Raising a lower bound with T1 and T2 operators, a few at a time: H₄⁻ as a flat three-armed star with edges of 2.25 Å

H₄⁻, as a flat three-armed star (centre last) with edges of 2.25 Å. We keep all 5 electrons, in 4 delocalized ROHF/STO-6G orbitals of the doublet, named by their main parts. Filled in the mean field: 1 = s(H1) + s(H2) + s(H3) + s(H4), 2 = s(H1) − s(H2) − s(H3). Half filled: 3 = s(H2) − s(H3). Empty: 4 = s(H1) + s(H2) + s(H3) − s(H4).

Let a_p and b_p remove an up and a down electron from orbital p, and E_pq = a_p†a_q + b_p†b_q. Then H = Σ h_pq E_pq + ½ Σ (pq|rs) (E_pq E_rs − δ_qr E_ps) is defined by these rounded integrals, with h_pq = h_qp and (pq|rs) = (qp|rs) = (rs|pq). Any others are set to zero. That can drop small repulsion integrals. With that and the rounding, this H is only a model of the active space. Energies are in millihartree.
h11 = −1131, h22 = −978, h33 = −975, h44 = −1009, h12 = −21, h14 = 96, h24 = 9
(11|11) = 388, (11|22) = 289, (11|33) = 293, (11|44) = 393, (22|22) = 392, (22|33) = 277, (22|44) = 330, (33|33) = 457, (33|44) = 256, (44|44) = 422
(12|12) = 103, (13|13) = 110, (14|14) = 161, (23|23) = 139, (24|24) = 145, (34|34) = 73
(11|12) = 16, (11|14) = −104, (11|24) = −28, (22|12) = 57, (22|14) = 60, (22|24) = 89, (33|12) = −113, (33|14) = 41, (33|24) = −110, (44|12) = 60, (44|14) = −96, (44|24) = 25
(12|14) = −18, (12|24) = 108, (13|23) = −123, (13|34) = 89, (14|24) = 50, (23|34) = −101

E₀ is the lowest energy of this finite-basis H for 5 electrons with total spin 1/2. ⟨H⟩ is linear in the moments γ_pq = ⟨E_pq⟩ and Γ(pq|rs) = ⟨E_pq E_rs⟩ − δ_qr γ_ps, the spin-free one- and two-electron reduced density matrices (RDMs). As H is real, we can take the state to be real, with γ_pq = γ_qp and Γ(pq|rs) = Γ(rs|pq) = Γ(qp|sr). Minimizing ⟨H⟩ over all values of the moments that meet a chosen set of necessary conditions is a semidefinite program, and gives a lower bound (the variational 2-RDM method, or bootstrap).

Our operators are the excitations E_pq, the triplet excitations M_pq = √6 b_p†a_q, the singlet pairs S_pq = b_q a_p + b_p a_q, the triplet pairs T_pq = √6 a_q a_p, the hole pairs S† and T†, and c_p = √2 a_p and c†. The square roots only clear fractions. Averaging a state over all directions of its spin leaves γ and Γ unchanged, so we always do so, for trial states too. Then γ and Γ determine the averages of our operators' products, through ⟨a_p†a_q⟩ = γ_pq/2, ⟨a_p†b_r†b_s a_q⟩ = [2Γ(pq|rs) + Γ(ps|rq)]/6 and ⟨a_p†a_r†a_s a_q⟩ = [Γ(pq|rs) − Γ(ps|rq)]/6, and the same with a and b exchanged.

The N-representability conditions that we impose are:
- Sum rules, two for the number of electrons and one for the total spin: Σ γ_pp = 5, Σ_r Γ(pq|rr) = 4γ_pq and Σ Γ(pq|qp) = −4.
- The square O†O has ⟨O†O⟩ ≥ 0 for every real combination O of the operators in a chosen basis, so that their moment matrix ⟨A†B⟩ is positive semidefinite. It has a block for each type of operator, and the constant 1 counts as type E. Complete blocks give the P (S, T), Q (S†, T†) and G (E, M) conditions.

For a cubic operator O, the three-body terms cancel in the anticommutator {O†, O} = O†O + OO†, which we take as its square. So ⟨{O†, O}⟩ ≥ 0 is one more condition on the same moments (Erdahl). Cubic operators in the basis get blocks of their own, with entries ⟨{A†, B}⟩. The blocks Ec and Ma hold the products E_pq c_r (spin 1/2) and M_pq a_r (spin 3/2), and if complete they give the T2 condition. Sc and Ta hold S_pq c_r (spin 1/2) and T_pq a_r (spin 3/2), and give T1. Not all are independent, as S_pq c_r + S_qr c_p + S_rp c_q = 0. As in the T2′ condition, block Ec can also take linear operators L′ and L″, through ⟨(O + L′)†(O + L′) + (O + L″)(O + L″)†⟩ ≥ 0. We still write this as ⟨{O†, O}⟩, counting L′ and L″ among O's terms and marking them, as in c1′ and c1″.

This H is small enough to diagonalize, so we do that first. To make a trial state, we take the main kets of the exact lowest state, and optimize and round their amplitudes. This trial state, which we don't normalize, gives an upper bound. In its kets, pq creates the singlet pair a_p†b_q† + a_q†b_p†, pp creates a_p†b_p†, and a lone p creates a_p†.
ψ = 200|11 22 3⟩ + 99|11 23 4⟩ − 94|11 44 3⟩ + 55|11 24 3⟩ − 49|22 44 3⟩ − 44|14 22 3⟩ − 13|13 22 4⟩ − 6|23 44 1⟩
Its energy is U ≈ −2765.263. The orbitals hold 1.89, 1.53, 1.00 and 0.59 electrons, each rounded separately. By the gap we mean U minus the lower bound, and by a gain or loss a rise or fall of the lower bound. We also use E₀ to judge our progress and decide when to stop.

We start with every linear and quadratic operator in the basis. The bound is then −2771.22.

At each step we look for single operators or small groups that would rule out the current minimizer, and shortlist them, mainly by cheap estimates that use ψ. We try each candidate by solving again, and keep the one that raises the bound most per operator. Those that we show or work through are picked afterwards: the winner, and a sample that favours large gains and violations. Choices are made before rounding, and ties or very near ties are broken arbitrarily. Gains, losses and computed bounds follow from the rounded gaps, so a very small gain or loss shows as zero. Moments, matrix entries, weights and other diagnostics are each rounded from unrounded values, so they can disagree in the last digits, or show as zero when small. Numbers are computed in floating point unless they are called proved. Proved bounds are rounded outwards, and the windows between them come from the printed numbers. By the minimizer we mean the optimal moments, taken near their analytic centre if they aren't unique.

In tables, O combines the new operators, and perhaps some already in the basis, so that its square has a negative average at the minimizer.

Steps 1 and 2, showing only what we keep:
step | gap | add | O | ⟨{O†, O}⟩ | in ψ | gain
1 | 5.96 | S22c1, S33c1, S44c1 | S44c1 + 0.4 S22c1 + 0.4 S33c1 | −0.32 | 0.055 | 2.17
2 | 3.79 | S24c1 | S24c1 − 0.9 S44c1 − 0.5 S33c1 − 0.4 S22c1 | −0.27 | 0.063 | 0.20

Step 3. The gap is 3.59. We try 19 candidates, and show 4.
Gains from some candidates: S11c4 → 0.16; S14c2 → 0.01; S22c4 → 0.14; S44c2 → 0.10.
A larger group can help where its members can't. So when progress is slow, we may also add many of a block's operators at once, and repeatedly drop those that the certificate needs least. Of the groups along the way that are small enough for one step (never over 14) and keep over 15% of the gain that the pruning starts with, we take the one that gains most per operator. Blocks that are hardly violated or lack fewer than four operators are left out. A dash means that the operators added gain too little to be worth pruning, or that pruning left no such group. In block Ec the pruning starts from only 64 of the missing operators.
block | lowest eigenvalue if complete | missing operators | gain from all | group left by pruning | its gain | per operator
Ec | −0.13 | 72 | 3.28 | – | – | –
Ma | −0.047 | 24 | 0.11 | – | – | –
Sc | −0.17 | 20 | 2.58 | S22c4, S23c1, S23c4, S34c1, S44c2, S44c3 | 1.64 | 0.27
We keep S22c4, S23c1, S23c4, S34c1, S44c2 and S44c3.

Steps 4 and 5, showing only what we keep:
step | gap | add | O | ⟨{O†, O}⟩ | in ψ | gain
4 | 1.945 | S12c3 | S34c1 + 0.9 S23c4 − 0.5 S23c1 + 0.5 S44c3 + 0.2 S12c3 | −0.023 | 0.052 | 0.162
5 | 1.783 | S13c4, S22c3 | S23c4 + 0.9 S13c4 + 0.4 S23c1 − 0.3 S22c3 | −0.14 | 0.39 | 0.259

The dual solution is a certificate: it writes ⟨H⟩ as the bound plus nonnegative terms, such as weighted squares. A term's slack is its value in ψ, so the slacks add up to the gap and show where the bound, or ψ, falls short. In a tight certificate, an operator's square can therefore have a large weight only if the operator nearly annihilates ψ. A certificate's split into squares isn't unique, so squares that we quote in different places can come from different splits. If a square averages to −v at the minimizer, forcing it up to zero should raise the bound by about kv²/2, where k is its stiffness. A new operator often gains more than that, since it allows other squares too. One extra solve gives the stiffness of every square: 1/k = gᵀ(∇²Φ)⁻¹g, where g is the gradient of that average with respect to the independent moments, and Φ = −μ Σ log det is the interior-point solver's barrier, summed over the blocks and scalar inequalities, at the central path's point with μ = gap/200.

Step 6. The gap is 1.524. We try 20 candidates, and show 6.
Terms with most slack, taking at most one from each block: the square of S23c4 + 0.59 S34c1 + 0.43 S13c4 + 0.36 S44c3 + … with weight 4.8 has 0.52; the square of E14 + 0.23 E11 + 0.22 E41 − 0.19 + … with weight 10 has 0.20; the square of M14 − 0.55 M11 − 0.16 M12 − 0.12 M41 + … with weight 14 has 0.18.
add | lowest eigenvector of the enlarged matrix | eigenvalue −v | eigenvector's square in ψ | k | kv²/2 | gain
E11c3, E13c1 | 0.9 E13c1 + 0.4 E11c3 | −0.0036 | 0.026 | 210 | 0.001 | 0.002
E11c3, E13c1, E13c4 | 0.9 E13c1 + 0.4 E11c3 − 0.09 E13c4 | −0.014 | 0.013 | 200 | 0.020 | 0.021
S11c3 | 0.7 S23c4 + 0.5 S23c1 − 0.4 S34c1 + 0.1 S11c3 + … | −0.028 | 0.11 | 640 | 0.25 | 0.113
S11c4 | 0.7 S24c1 − 0.5 S44c1 − 0.4 S33c1 + 0.08 S11c4 + … | −0.0070 | 0.0046 | 2100 | 0.051 | 0.081
S12c4 | 0.8 S44c1 + 0.4 S24c1 + 0.3 S22c1 + 0.1 S12c4 + … | −0.0037 | 0.0069 | 5300 | 0.036 | 0.051
S33c4 | 0.6 S24c1 − 0.6 S44c1 − 0.3 S33c1 + 0.3 S33c4 + … | −0.013 | 0.0007 | 1100 | 0.093 | 0.123
We keep S33c4.

Step 7. The gap is 1.401. We try 19 candidates, and show 7.
Slack in each block or other part of the certificate, leaving out any that rounds to zero: E 0.16, M 0.20, S† 0.04, Sc 1.00.
The minimizer has Γ(13|31) = −1.00 (−0.96 in ψ; coefficient 110 in ⟨H⟩, counting every term with this moment) and γ11 = 1.865 (1.885 in ψ). For A = E13c1, B = E11c3 and C = E13c2,
⟨{A†, A}⟩ = 2γ11 − Γ(11|11) + Γ(11|33) + 2Γ(13|31) = 1.8395
⟨{A†, B}⟩ = −γ11 − Γ(11|11) = −3.6771, ⟨{B†, B}⟩ = 2γ11 + 2Γ(11|11) = 7.3543
⟨{A†, C}⟩ = −Γ(11|12) + Γ(12|33) = −0.014, ⟨{B†, C}⟩ = −Γ(11|12) + Γ(13|32) = −0.039, ⟨{C†, C}⟩ = 2γ11 − Γ(11|22) + 2Γ(13|31) + Γ(22|33) = 0.46
So O = A + 0.5B + 0.07C has ⟨{O†, O}⟩ = −0.0015, against 0.036 in ψ.
Adding E11c3, E13c1 and E13c2 would give the enlarged matrix the lowest eigenvalue −0.0012, whose eigenvector's square has stiffness 270, which suggests a gain of less than 0.001. They gain 0.000.
Other candidates:
add | eigenvector | −v | in ψ | k | kv²/2 | gain
E11c3, E13c1, E41c3 | 0.9 E13c1 + 0.4 E11c3 − 0.08 E41c3 | −0.010 | 0.026 | 300 | 0.015 | 0.020
S11c2 | 0.8 S24c1 + 0.5 S44c2 + 0.2 S33c4 + 0.04 S11c2 + … | −0.0012 | 0.0043 | 2200 | 0.002 | 0.007
S11c3 | 0.7 S23c4 + 0.5 S23c1 + 0.4 S13c4 + 0.1 S11c3 + … | −0.030 | 0.11 | 880 | 0.40 | 0.122
S11c4 | 0.9 S24c1 + 0.4 S44c2 − 0.2 S33c1 + 0.06 S11c4 + … | −0.0031 | 0.0015 | 3200 | 0.015 | 0.045
S14c2 | 0.7 S24c1 + 0.5 S44c1 + 0.4 S44c2 − 0.2 S14c2 + … | −0.0052 | 0.0090 | 1700 | 0.023 | 0.060
S33c2 | 0.8 S44c1 + 0.3 S22c1 + 0.3 S33c1 + 0.1 S33c2 + … | −0.0010 | 0.0049 | 4900 | 0.002 | 0.012
We keep S11c3. The new certificate has S11c3 in the square of S34c1 − 0.83 S23c1 − 0.47 S23c4 − 0.13 S11c3 + …, with weight 2.9.

Step 8. The gap is 1.279. We try 13 candidates, and show 6.
add | eigenvector | −v | in ψ | k | kv²/2 | gain
S11c2 | 0.8 S24c1 + 0.5 S44c2 + 0.2 S33c4 + 0.04 S11c2 + … | −0.0015 | 0.0039 | 1800 | 0.002 | 0.010
S11c4 | 0.9 S24c1 + 0.4 S44c2 + 0.2 S44c1 + 0.05 S11c4 + … | −0.0024 | 0.0025 | 4400 | 0.013 | 0.035
S12c4 | 0.7 S24c1 + 0.5 S44c1 + 0.4 S44c2 + 0.2 S12c4 + … | −0.0046 | 0.0067 | 3100 | 0.033 | 0.066
S14c2 | 0.7 S24c1 + 0.5 S44c1 + 0.5 S44c2 − 0.2 S14c2 + … | −0.0059 | 0.0092 | 1400 | 0.024 | 0.066
S24c3 | 0.7 S34c1 − 0.6 S23c1 − 0.3 S24c3 − 0.2 S23c4 + … | −0.0090 | 0.023 | 1900 | 0.077 | 0.131
S34c2 | 0.6 S34c1 − 0.6 S23c1 + 0.3 S34c2 − 0.2 S13c4 + … | −0.010 | 0.047 | 1100 | 0.055 | 0.131
We keep S24c3.

Step 9. The gap is 1.148. We try 12 candidates, and show 7.
The minimizer has Γ(13|31) = −1.02 (−0.96 in ψ; coefficient 110 in ⟨H⟩). For A = E13c1, B = E11c3 and C = E41c3,
⟨{A†, A}⟩ = 2γ11 − Γ(11|11) + Γ(11|33) + 2Γ(13|31) = 1.8457
⟨{A†, B}⟩ = −γ11 − Γ(11|11) = −3.6818, ⟨{B†, B}⟩ = 2γ11 + 2Γ(11|11) = 7.364
⟨{A†, C}⟩ = −γ14 − Γ(11|14) − Γ(13|34) = 0.421, ⟨{B†, C}⟩ = 2γ14 + 2Γ(11|14) − Γ(14|33) = −0.586, ⟨{C†, C}⟩ = 2γ44 + Γ(11|33) + 2Γ(14|41) − Γ(33|44) = 1.71
So O = A + 0.5B − 0.08C has ⟨{O†, O}⟩ = −0.0046, against 0.031 in ψ.
Adding E11c3, E13c1 and E41c3 would give eigenvalue −0.0040 and stiffness 290, so we expect 0.002. They gain 0.003, though none of them helps alone. The new minimizer satisfies this square mainly by moving Γ(11|33) from 1.9668 to 1.9711.
Other candidates:
add | eigenvector | −v | in ψ | k | kv²/2 | gain
E11c3, E13c1, E13c4 | 0.9 E13c1 + 0.4 E11c3 − 0.09 E13c4 | −0.0067 | 0.013 | 250 | 0.006 | 0.006
S11c2, S11c4, S14c2 | 0.6 S44c2 + 0.6 S24c1 + 0.3 S44c1 − 0.3 S14c2 + … | −0.015 | 0.0035 | 300 | 0.034 | 0.128
S11c4 | 0.9 S24c1 + 0.4 S44c2 − 0.2 S33c1 + 0.05 S11c4 + … | −0.0021 | 0.0026 | 5000 | 0.011 | 0.027
S12c4 | 0.8 S24c1 + 0.4 S44c1 + 0.4 S44c2 + 0.2 S12c4 + … | −0.0062 | 0.0071 | 2100 | 0.040 | 0.084
S14c2 | 0.7 S24c1 + 0.5 S44c2 + 0.4 S44c1 − 0.2 S14c2 + … | −0.0083 | 0.011 | 900 | 0.031 | 0.084
S33c2 | 0.8 S44c1 + 0.3 S22c1 + 0.3 S33c1 + 0.1 S33c2 + … | −0.0010 | 0.0067 | 4400 | 0.002 | 0.009
We keep S12c4. The new certificate has S12c4 in the square of S24c1 + 0.68 S44c1 + 0.49 S44c2 + 0.24 S22c1 + 0.16 S12c4 + …, with weight 12, and its cross terms with S12c4 supply 7.1 of the coefficient 18 of γ24 in ⟨H⟩.

Step 10. The gap is 1.064. We try 11 candidates, and show 3.
Terms with most slack: the square of S23c4 + 0.45 S13c4 + 0.28 S44c3 + 0.25 S23c1 + … with weight 4.1 has 0.44; the square of E14 + 0.28 E11 + 0.23 E41 − 0.43 + … with weight 7.9 has 0.16.
The minimizer has Γ(13|31) = −1.02 (−0.96 in ψ; coefficient 110 in ⟨H⟩). For A = E13c1, B = E11c3 and C = E13c4,
⟨{A†, A}⟩ = 2γ11 − Γ(11|11) + Γ(11|33) + 2Γ(13|31) = 1.848
⟨{A†, B}⟩ = −γ11 − Γ(11|11) = −3.687, ⟨{B†, B}⟩ = 2γ11 + 2Γ(11|11) = 7.374
⟨{A†, C}⟩ = −Γ(11|14) + Γ(14|33) = 0.046, ⟨{B†, C}⟩ = −Γ(11|14) + Γ(13|34) = 0.19, ⟨{C†, C}⟩ = 2γ11 − Γ(11|44) + 2Γ(13|31) + Γ(33|44) = 1.36
So O = A + 0.5B − 0.1C has ⟨{O†, O}⟩ = −0.010, against 0.017 in ψ.
Adding E11c3, E13c1 and E13c4 would give eigenvalue −0.0081 and stiffness 280, so we expect 0.009. They gain 0.009, though none of them helps alone.
Other candidates:
add | eigenvector | −v | in ψ | k | kv²/2 | gain
S11c4 | 0.9 S24c1 + 0.4 S44c2 − 0.2 S33c1 + 0.06 S11c4 + … | −0.0032 | 0.00081 | 4000 | 0.020 | 0.042
S33c2 | 0.8 S44c1 + 0.3 S22c1 + 0.3 S33c1 + 0.05 S33c2 + … | −0.00036 | 0.0034 | 18000 | 0.001 | 0.004
We keep S11c4. The new certificate has S11c4 in the square of S24c1 + 0.42 S44c2 − 0.29 S33c1 + 0.04 S11c4 + …, with weight 17.

Step 11. The gap is 1.022. We try 9 candidates, and show 5.
Gains from some candidates: E11c3, E12c3, E13c1 and E13c4 → 0.044; E11c3, E13c1, E21c3, E41c3 and E43c1 → 0.076; E11c3, E13c1 and E41c3 → 0.006; M11a2, M11a4, M31a3 and M41a2 → 0.004; S33c2 → 0.010.
We again add many operators at once and prune them. In block Ec the pruning starts from only 64 of the missing operators.
block | lowest eigenvalue if complete | missing operators | gain from all | group left by pruning | its gain | per operator
Ec | −0.038 | 72 | 0.859 | – | – | –
Ma | −0.025 | 24 | 0.050 | M11a2, M11a4, M12a4, M21a4, M31a3, M33a4, M41a2, M42a4 | 0.042 | 0.0053
Sc | −0.0014 | 6 | 0.012 | – | – | –
We keep E11c3, E13c1, E21c3, E41c3 and E43c1.

Step 12. The gap is 0.946. We try 26 candidates, and show 7.
add | eigenvector | −v | in ψ | k | kv²/2 | gain
E12c3 | 0.9 E13c1 + 0.4 E11c3 − 0.2 E41c3 + 0.07 E12c3 + … | −0.0022 | 0.019 | 5000 | 0.012 | 0.015
E12c3, E13c2, E13c4 | 0.9 E13c1 + 0.4 E11c3 + 0.2 E12c3 − 0.1 E13c4 + … | −0.011 | 0.020 | 3100 | 0.19 | 0.088
E12c3, E13c4 | 0.9 E13c1 + 0.4 E11c3 + 0.2 E12c3 − 0.1 E21c3 + … | −0.0086 | 0.014 | 2600 | 0.10 | 0.061
E13c2 | 0.9 E13c1 + 0.4 E11c3 − 0.1 E41c3 + 0.03 E13c2 + … | −0.00045 | 0.015 | 7900 | 0.001 | 0.003
E13c4 | 0.9 E13c1 + 0.4 E11c3 − 0.1 E41c3 − 0.04 E13c4 + … | −0.0014 | 0.010 | 7000 | 0.007 | 0.009
E14c3 | 0.9 E13c1 + 0.4 E11c3 − 0.1 E41c3 + 0.05 E14c3 + … | −0.0032 | 0.014 | 7100 | 0.036 | 0.025
S11c2 | 0.7 S44c1 + 0.3 S24c1 + 0.3 S44c2 + 0.018 S11c2 + … | −0.00044 | 0.0021 | 11000 | 0.001 | 0.003
We keep E12c3 and E13c4.

Step 13. The gap is 0.885. We try 29 candidates, and show 6.
add | eigenvector | −v | in ψ | k | kv²/2 | gain
E13c2 | 0.9 E13c1 + 0.4 E11c3 + 0.2 E12c3 + 0.1 E13c2 + … | −0.0042 | 0.021 | 3600 | 0.032 | 0.027
E13c2, E14c3, E43c4 | 0.7 E13c1 + 0.4 E12c3 + 0.3 E11c3 + 0.3 E13c2 + … | −0.011 | 0.026 | 1200 | 0.073 | 0.055
E23c4 | 0.9 E13c1 + 0.4 E11c3 + 0.1 E12c3 − 0.017 E23c4 + … | −0.00046 | 0.013 | 9500 | 0.001 | 0.004
S11c2 | 0.8 S44c1 + 0.3 S22c1 − 0.3 S22c4 + 0.02 S11c2 + … | −0.00050 | 0.0019 | 7500 | 0.001 | 0.003
S11c2, S33c2 | 0.6 S24c1 + 0.5 S44c2 − 0.4 S22c4 + 0.3 S12c4 + … | −0.0015 | 0.021 | 370 | <0.001 | 0.010
S33c2 | 0.7 S24c1 + 0.4 S44c2 − 0.3 S44c1 − 0.07 S33c2 + … | −0.00078 | 0.0069 | 6200 | 0.002 | 0.007
We keep E13c2.

Step 14. The gap is 0.858. We try 23 candidates, and show 5.
Gains from some candidates: E14c3 → 0.008; E32c1 → 0.003; E43c4 → 0.008; S11c2 → 0.004; S33c2 → 0.005.
We again try pruning whole blocks.
block | lowest eigenvalue if complete | missing operators | gain from all | group left by pruning | its gain | per operator
Ec | −0.040 | 64 | 0.695 | E11c4, E12c2, E12c4, E13c3, E14c1, E14c2, E14c4, E22c1, E32c3, E33c1, E33c2, E44c1, c1″, c4″ | 0.114 | 0.0081
Ma | −0.019 | 24 | 0.018 | – | – | –
Sc | −0.00077 | 6 | 0.009 | – | – | –
We keep E14c3.

Step 15. The gap is 0.850. We try 25 candidates, and show 7.
Slack by part: E 0.07, M 0.24, S† 0.03, Ec 0.15, Sc 0.36.
The minimizer has Γ(11|33) = 2.07 (1.89 in ψ) and γ11 = 1.866 (1.885 in ψ). For A = M11a3, B = M13a4 and C = M41a3,
⟨{A†, A}⟩ = 3γ11 − 3Γ(11|11) − Γ(11|33) − 2Γ(13|31) = 0.1983
⟨{A†, B}⟩ = 3Γ(11|14) + Γ(13|34) − Γ(14|33) = −0.502, ⟨{B†, B}⟩ = 3γ11 − 2Γ(11|33) − 2Γ(11|44) − Γ(13|31) − Γ(14|41) + Γ(33|44) − Γ(34|43) = 1.76
⟨{A†, C}⟩ = 3γ14 − 3Γ(11|14) − Γ(13|34) − 2Γ(14|33) = 0.601, ⟨{B†, C}⟩ = 3Γ(14|14) = −0.930, ⟨{C†, C}⟩ = 3γ44 + Γ(11|33) − 2Γ(11|44) − Γ(13|31) − Γ(14|41) − 2Γ(33|44) − Γ(34|43) = 2.31
So O = A + 0.2B − 0.2C has ⟨{O†, O}⟩ = −0.0057, against 0.022 in ψ.
Adding M11a3, M13a4 and M41a3 would give eigenvalue −0.0065 and stiffness 100, so we expect 0.002. They gain 0.002, though none of them helps alone.
Other candidates:
add | eigenvector | −v | in ψ | k | kv²/2 | gain
E31c4 | 0.8 E13c1 + 0.4 E11c3 + 0.2 E12c3 − 0.04 E31c4 + … | −0.00076 | 0.019 | 10000 | 0.003 | 0.006
E42c3 | 0.8 E13c1 + 0.4 E11c3 + 0.3 E12c3 − 0.04 E42c3 + … | −0.0018 | 0.019 | 7000 | 0.011 | 0.013
E43c4 | 0.8 E13c1 + 0.4 E11c3 + 0.3 E12c3 − 0.07 E43c4 + … | −0.0033 | 0.022 | 3500 | 0.019 | 0.020
E44c3 | 0.8 E13c1 + 0.4 E11c3 + 0.2 E12c3 + 0.02 E44c3 + … | −0.00035 | 0.019 | 10000 | 0.001 | 0.003
S11c2 | 0.8 S44c1 + 0.3 S44c2 + 0.3 S24c1 + 0.02 S11c2 + … | −0.00057 | 0.0021 | 8900 | 0.001 | 0.005
S33c2 | 0.7 S24c1 − 0.4 S44c1 − 0.3 S33c1 − 0.04 S33c2 + … | −0.00039 | 0.0021 | 26000 | 0.002 | 0.005
We keep E43c4.

Step 16. The gap is 0.830. We try 24 candidates, and show 6.
Gains from some candidates: E22c3 → 0.001; E31c2 → 0.001; E31c4 → 0.006; E34c1 → 0.003; M11a3, M13a4 and M41a3 → 0.006; S33c2 → 0.008.
We again try pruning whole blocks.
block | lowest eigenvalue if complete | missing operators | gain from all | group left by pruning | its gain | per operator
Ec | −0.032 | 62 | 0.667 | E11c4, E12c2, E12c4, E13c3, E14c1, E14c2, E14c4, E22c1, E32c3, E33c1, E33c2, E44c1, c1″, c4″ | 0.108 | 0.0077
Ma | −0.029 | 24 | 0.027 | M11a3, M12a3, M13a4, M21a3, M31a2, M31a4, M41a3 | 0.024 | 0.0034
Sc | −0.0010 | 6 | 0.013 | – | – | –
We keep E11c4, E12c2, E12c4, E13c3, E14c1, E14c2, E14c4, E22c1, E32c3, E33c1, E33c2, E44c1, c1″ and c4″.

Step 17. The gap is 0.722. We try 52 candidates, and show 7.
Terms with most slack: the square of S34c1 − 0.61 S23c1 + 0.36 S23c4 + 0.34 S44c3 + … with weight 17 has 0.23; the square of M14 − 0.62 M11 − 0.2 M12 − 0.13 M22 + … with weight 9.1 has 0.14.
add | eigenvector | −v | in ψ | k | kv²/2 | gain
E12c1 | 0.5 E14c1 + 0.4 c1″ + 0.4 E11c4 − 0.07 E12c1 + … | −0.0017 | 0.0045 | 12000 | 0.017 | 0.036
E22c2 | 0.5 c1″ + 0.4 E14c1 + 0.4 E12c2 + 0.09 E22c2 + … | −0.0043 | 0.0091 | 5200 | 0.048 | 0.110
E22c2, E24c1 | 0.5 c1″ + 0.4 E12c2 − 0.4 c4″ + 0.3 E14c1 + … | −0.0084 | 0.0088 | 1100 | 0.039 | 0.145
E23c1 | 0.8 E13c1 + 0.4 E11c3 + 0.3 E12c3 + 0.04 E23c1 + … | −0.00072 | 0.023 | 5700 | 0.001 | 0.004
E23c3 | 0.5 c1″ + 0.4 E14c1 − 0.4 c4″ − 0.1 E23c3 + … | −0.0038 | 0.0060 | 8200 | 0.059 | 0.117
E23c4 | 0.7 E13c1 + 0.3 E12c3 + 0.3 E11c3 + 0.022 E23c4 + … | −0.00034 | 0.022 | 6900 | <0.001 | 0.002
S11c2 | 0.7 S24c1 − 0.5 S44c1 − 0.3 S33c1 − 0.023 S11c2 + … | −0.00091 | 0.00084 | 7500 | 0.003 | 0.007
We keep E23c3.

Steps 18 to 20, showing only what we keep:
step | gap | add | O | ⟨{O†, O}⟩ | in ψ | gain
18 | 0.605 | E22c2 | (no short one found with round coefficients and a sizeable violation) | – | – | 0.054
19 | 0.551 | E12c1 | (no short one found with round coefficients and a sizeable violation) | – | – | 0.037
20 | 0.514 | E43c3 | (no short one found with round coefficients and a sizeable violation) | – | – | 0.038

With 46 operators added, the bound is −2765.739 and the gap is 0.476. We stop here to keep the program small.

To judge what completing one block would gain, we can add up kv²/2 over the negative eigenvectors that it would have at the last minimizer:
block | lowest eigenvalue | Σ kv²/2 | gain
Ec | −0.015 | 0.080 | 0.313
Ma | −0.022 | 0.017 | 0.016
Sc | −0.00072 | 0.003 | 0.009
Ta | 0.14 | 0 | 0.000
Completing every cubic block would leave a gap of 0.142.

Call an orbital full if it holds over 1.5 electrons in ψ, empty if under 0.5, and otherwise half-full. This is what the bound loses when a whole class of operators is taken out of the basis, leaving aside the constant and any linear operators:
block | takes electrons from | puts them into | operators | loss
Ec | full, half-full | full | 9 | 0.546
Ec | full, full | full | 4 | 0.319
Ec | half-full, half-full | full | 5 | 0.427
Ec | full, half-full | half-full | 6 | 0.414
Ec | half-full, half-full | half-full | 2 | 0.039
Sc | full, full, half-full | – | 8 | 2.429
Sc | full, half-full, half-full | – | 7 | 3.86
Sc | full, full, full | – | 1 | 2.485
Sc | half-full, half-full, half-full | – | 2 | 1.023

The sum-of-squares certificate for the conditions that we chose, rounded to rational numbers and verified in exact arithmetic, proves E₀ ≥ −2765.739. These are some of its main squares:
weight | operator | slack
121 | S23† − 0.96 S13† − 0.64 S34† | 0.013
56 | S11† + 0.8 S33† + 0.76 S22† + 0.6 S44† + … | 0.0004
21 | E14c1 + 0.7 c1″ + 0.65 E11c4 + 0.49 E12c2 + … | 0.187
16 | S34c1 − 0.66 S23c1 − 0.36 S24c3 + 0.32 S44c3 + … | 0.143
11 | S44c1 + 0.4 S22c1 − 0.36 S22c4 + 0.32 S33c1 + … | 0.035
2.1 | E13c1 + 0.49 E11c3 + 0.2 E12c3 − 0.19 E13c4 + … | 0.035
To see why S34c1 and S23c1 go together, note that S34c1|11 23 4⟩ = S23c1|11 22 3⟩ and S34c1|11 24 3⟩ = S23c1|11 22 3⟩. In ψ, |11 23 4⟩, |11 24 3⟩ and |11 22 3⟩ have amplitudes 99, 55 and 200, so they cancel in S34c1 − 0.77 S23c1. Its square averages to 0.15 in ψ, against 1.0 for S34c1 alone.
Note that S44c1|11 44 3⟩ = S22c1|11 22 3⟩. These kets have amplitudes −94 and 200 in ψ, so they cancel in S44c1 + 0.47 S22c1. Its square averages to 0.043 in ψ, against 1.0 for S44c1 alone.
Note that E13c1|11 22 3⟩ = −0.5 E11c3|11 22 3⟩. So this ket of ψ is annihilated by E13c1 + 0.5 E11c3. Its square averages to 0.033 in ψ, against 1.9 for E13c1 alone.

With the trial state, we have proved −2765.739 ≤ E₀ ≤ −2765.262, a window of 0.477. Our earlier diagonalization gave E₀ ≈ −2765.353, so the lower bound is off by 0.386 and the upper by 0.091.